Ising model on the hyperoctagon lattice, with J₁, J₂, J₃ and J₄′

The infinite hyperoctagon lattice has sites (1,0,−1), (0,0,0), (−1,1,0), (0,−1,1), repeated with periods (2,2,2), (2,−2,2) and (−2,2,2), with metric R² = x² + y² + z². Each site has a spin σ = ±1, and H = Σ J σᵢσⱼ, counting each pair once, with couplings labelled by symmetry class.

class | R² | example | pairs per site
1 | 2 | (0,0,0) to (−1,1,0) | 3/2
2 | 6 | (2,1,−1) to (0,0,0) | 3
3 | 10 | (0,0,0) to (3,1,0) | 3
4′ | 12 | (0,0,0) to (2,2,2) | 1

Bound the ground-state energy per site, E₀, for (J₁, J₂, J₃, J₄′) = (5, 3, 1, 3), (5, 4, 2, 2), (−8, 9, −4, 2) and (6, 1, −2, 1).

With spatial averages C = ⟨σᵢσⱼ⟩, the energy per site is E = (3/2)J₁C₁ + 3J₂C₂ + 3J₃C₃ + J₄′C₄′. An inequality that holds in every state of a small cluster can be averaged over all the cluster's symmetry images. That makes it a linear constraint on these moments in any configuration, periodic or not. Below, a, b, c, … are the values on a cluster's sites, in order, and brackets give the classes of their pairs. Each step adds a constraint that the last optimum violates, and minimizes E again. The steps were picked from a wider search, with the final certificate known.

For (5, 3, 1, 3), E = (15/2)C₁ + 9C₂ + 3C₃ + 3C₄′. Term by term, E ≥ −45/2 at the moments (C₁, C₂, C₃, C₄′) = (−1, −1, −1, −1).
On the triangle a (1,0,−1), b (0,0,0), c (−1,1,0) [ab, bc in class 1; ac in 2], ⟨(a+b+c)²⟩ = 3 + 4C₁ + 2C₂ ≥ 1, as the sum is odd, so L₁ = 1 + 2C₁ + C₂ ≥ 0. It was −2 at the last optimum; now linear programming gives E ≥ −15 at (0, −1, −1, −1).
On the triangle a (0,0,0), b (3,1,0), c (1,−1,2) [ac in 2; ab in 3; bc in 4′], (a+b+c)² ≥ 1 gives L₂ = 1 + C₂ + C₃ + C₄′ ≥ 0. It was −2; now E ≥ −9 at (0, −1, −1, 1).
On (1,0,−1), (−1,1,0), (0,−1,1) [all pairs in class 2], (a+b+c)² ≥ 1 gives L₃ = 1 + 3C₂ ≥ 0. It was −2; now E ≥ −15/2 at (−1/3, −1/3, −1, 1/3).
The certificate is E + 15/2 = (15/4)L₁ + 3L₂ + (3/4)L₃, in which no term is negative. From above, a search of periodic cells suggests σ = −1 only at (1,3,−2), (0,0,0), (3,1,0), (3,2,1), (0,3,1), (−2,2,2), (1,0,3), (2,1,3), with periods (0,4,0), (4,0,4), (4,0,−4) (16-site cell). Per cell 16 of 24, 32 of 48, 16 of 48 and 16 of 16 pairs are antiparallel, and the moments are (−1/3, −1/3, 1/3, −1), so E₀ = −15/2.
Relative to the ordering energy (a uniformly random configuration’s energy minus this one’s), 15/2, the gap went 200%, 100%, 20%, 0, and dropping one constraint reopens it to 67% (L₁), 53% (L₂) or 20% (L₃). The simpler choice of σ = −1 only where 2x + y ≡ 0, 1 mod 4 (8-site cell) has moments (−1, 1, −1, −1), so the certificate's nonzero term is L₃ = 4, and it lies (3/4)·4 = 3 above the lower bound.

For (5, 4, 2, 2), E = (15/2)C₁ + 12C₂ + 6C₃ + 2C₄′. With L₁ to L₃, E ≥ −71/6 at (−1/3, −1/3, −1, 1/3).
On (1,0,−1), (0,0,0), (3,1,0) [ab in 1; ac in 2; bc in 3], (a+b+c)² ≥ 1 gives L₄ = 1 + C₁ + C₂ + C₃ ≥ 0. It was −2/3; now E ≥ −55/6 at (−1/3, −1/3, −1/3, −1/3).
On a (1,0,−1), b (2,1,−1), c (0,0,0), d (−1,1,0), e (3,1,0), f (0,3,1), add these lines, whose means follow the arrows:
  2(ab + ac + cd) + be → 7C₁
  2(ad + bc + df) + ae → 7C₂
  2bd + ce + cf → 4C₃
  bf → C₄′
  af − ef → 0, in a further class 5, with R² = 14
Over 2⁶ states the least sum is −5, so L₅ = 5 + 7C₁ + 7C₂ + 4C₃ + C₄′ ≥ 0. It was −4/3; now E ≥ −8 at (0, −1/3, −2/3, 0).
On a (1,0,−1), b (2,1,−1), c (0,0,0), d (−1,1,0), e (3,1,0), f (0,3,1), g (2,2,2), add:
  ab + ac + be + cd → 4C₁
  ad + ae + bc + df + eg + fg → 6C₂
  bd + bg + ce + cf → 4C₃
  bf + cg → 2C₄′
Over 2⁷ states the least sum is −4, so L₆ = 2 + 2C₁ + 3C₂ + 2C₃ + C₄′ ≥ 0. It was −1/3; now E ≥ −15/2 at (−1/9, −1/3, −5/9, 1/3).
The certificate is E + 15/2 = L₃ + L₄ + (1/2)L₅ + (3/2)L₆. Take σ = −1 only where 3x + 2z ≡ 0, 1, 2, 3, 5, 10 mod 12 (24-site cell). Per cell 20 of 36, 48 of 72, 56 of 72 and 8 of 24 pairs are antiparallel, which matches the optimum, so E₀ = −15/2.
Relative to the ordering energy, 15/2, the gap went 58%, 22%, 6.7%, 0, and dropping one constraint reopens it to 27% (L₃), 3.6% (L₄), 4.4% (L₅) or 6.7% (L₆). For general couplings the multipliers are (3J₂ − J₁ − J₃ − J₄′)/3 on L₃, 5J₃ − J₁ − 2J₄′ on L₄, (J₁ − 2J₃)/2 on L₅ and (2J₃ + 2J₄′ − J₁)/2 on L₆. Varying J₄′ alone, the proof holds for 1/2 ≤ J₄′ ≤ 5/2. Below 1/2 the structure is beaten by σ = −1 only where y ≡ 0 mod 2 (4-site cell), with moments (−1/3, −1/3, −1/3, 1).

For (−8, 9, −4, 2), E = −12C₁ + 27C₂ − 12C₃ + 2C₄′. With L₁ to L₆, E ≥ −35 at (1, −1/3, 1, −1).
On the sites of L₄, (a−b+c)² ≥ 1 gives L₇ = 1 − C₁ + C₂ − C₃ ≥ 0. It was −4/3; now E ≥ −19 at (1/3, −1/3, 1/3, −1).
The certificate is E + 19 = 5L₃ + 12L₇ + 2(1 + C₄′). Take σ = −1 only where x ≡ 0, 1 mod 4 (8-site cell). Per cell 4 of 12, 16 of 24, 8 of 24 and 8 of 8 pairs are antiparallel, which matches the optimum, so E₀ = −19.
Relative to the ordering energy, 19, the gap went 84%, 0, and dropping one constraint reopens it to 32% (L₃) or 84% (L₇). For general couplings the multipliers are (6J₃ − 3J₁)/2 on L₂, J₁ + J₂ − J₃ on L₃, −3J₁/2 on L₇ and (3J₁ − 6J₃ + 2J₄′)/2 on (1 + C₄′). Varying J₃ alone, the proof holds for −4 ≤ J₃ ≤ −10/3.

For (6, 1, −2, 1), E = 9C₁ + 3C₂ − 6C₃ + C₄′. With L₁ to L₇, E ≥ −13 at (−1, 1, 1, −1).
On the sites of L₂, (b+c−a)² ≥ 1 gives L₈ = 1 − C₂ − C₃ + C₄′ ≥ 0. It was −2; now E ≥ −11 at (−1, 1, 1, 1).
On the sites of L₄, (a+b−c)² ≥ 1 gives L₉ = 1 + C₁ − C₂ − C₃ ≥ 0. It was −2; now E ≥ −31/3 at (−1/3, −1/3, 1, −1/3).
On the tetrahedron a (3,2,1), b (3,1,0), c (0,0,0), d (0,3,1) [ab in 1; bc, cd, da in 3], one of a ≠ b, b = c, c = d, d = a must fail. Their failure rates obey (1 + C₁)/2 + 3(1 − C₃)/2 ≥ 1, or L₁₀ = 2 + C₁ − 3C₃ ≥ 0. It was −4/3; now E ≥ −73/9 at (−1/3, −1/3, 5/9, −7/9).
On a (0,−1,−3), b (−2,−2,−2), c (1,−1,−2), d (−3,0,−1), e (1,0,−1), f (−2,1,−1), g (2,1,−1), k (−1,−3,0), l (0,0,0), m (−1,1,0), o (3,1,0), p (−1,−2,1), r (0,−1,1), s (−1,2,1), t (0,3,1), u (1,−1,2), v (2,2,2), w (1,0,3), add:
  8(el + lm + lr) + 5(ce + eg + fm + ms + pr + ru) + ac + df + go + kp + st + uw → 60C₁
  2(em + er + mr) + ae + cg + dm + eo + fs + kr + mt + pu + rw → 15C₂
  −(cr + ef + eu + gm + mp + rs) − 2(al + dl + kl + lo + lt + lw) − 4(bc + bf + bp + gv + sv + uv) → −42C₃
  4(bl + lv) → 8C₄′
  ag + co + ds + ft + ku + pw − (cm + ep + es + fr + gr + mu) → 0, in a further class 4, with R² = 12
  ad + ak + dk + ot + ow + tw − (am + dr + ek + et + mw + or) → 0, in class 5
Over 2¹⁸ states the least sum is −51, so L₁₁ = 51 + 60C₁ + 15C₂ − 42C₃ + 8C₄′ ≥ 0. It was −32/9; now E ≥ −23/3 at (−1/3, −1/3, 5/9, −1/3).
The certificate is E + 23/3 = (5/8)L₁ + (1/6)L₃ + (1/4)L₁₀ + (1/8)L₁₁. Take σ = −1 only at (1,0,−1), (0,0,0), (3,1,0), (3,2,1), (0,3,1), (1,−1,2), (−2,2,2), (2,1,3), with periods (4,4,0), (4,0,4), (0,4,4) (16-site cell). Per cell 18 of 24, 24 of 48, 12 of 48 and 8 of 16 pairs are antiparallel, and the moments are (−1/2, 0, 1/2, 0), so −23/3 ≤ E₀ ≤ −15/2. The gap, (1/6)·1 = 1/6, comes from L₃ = 1. The search did not close it.
Relative to the ordering energy, 15/2, the gap went 73%, 47%, 38%, 8.1%, 2.2%, and dropping one constraint widens it to 6.8% (L₁), 4.0% (L₃), 4.8% (L₁₀) or 8.1% (L₁₁). The simpler choice of σ = −1 only where y ≡ 0 mod 2 (4-site cell) has moments (−1/3, −1/3, −1/3, 1), so the certificate's nonzero terms are L₁₀ = 8/3 and L₁₁ = 48, and it lies (1/4)·(8/3) + (1/8)·48 = 20/3 above the lower bound.

The searches whose results were kept took 2 s.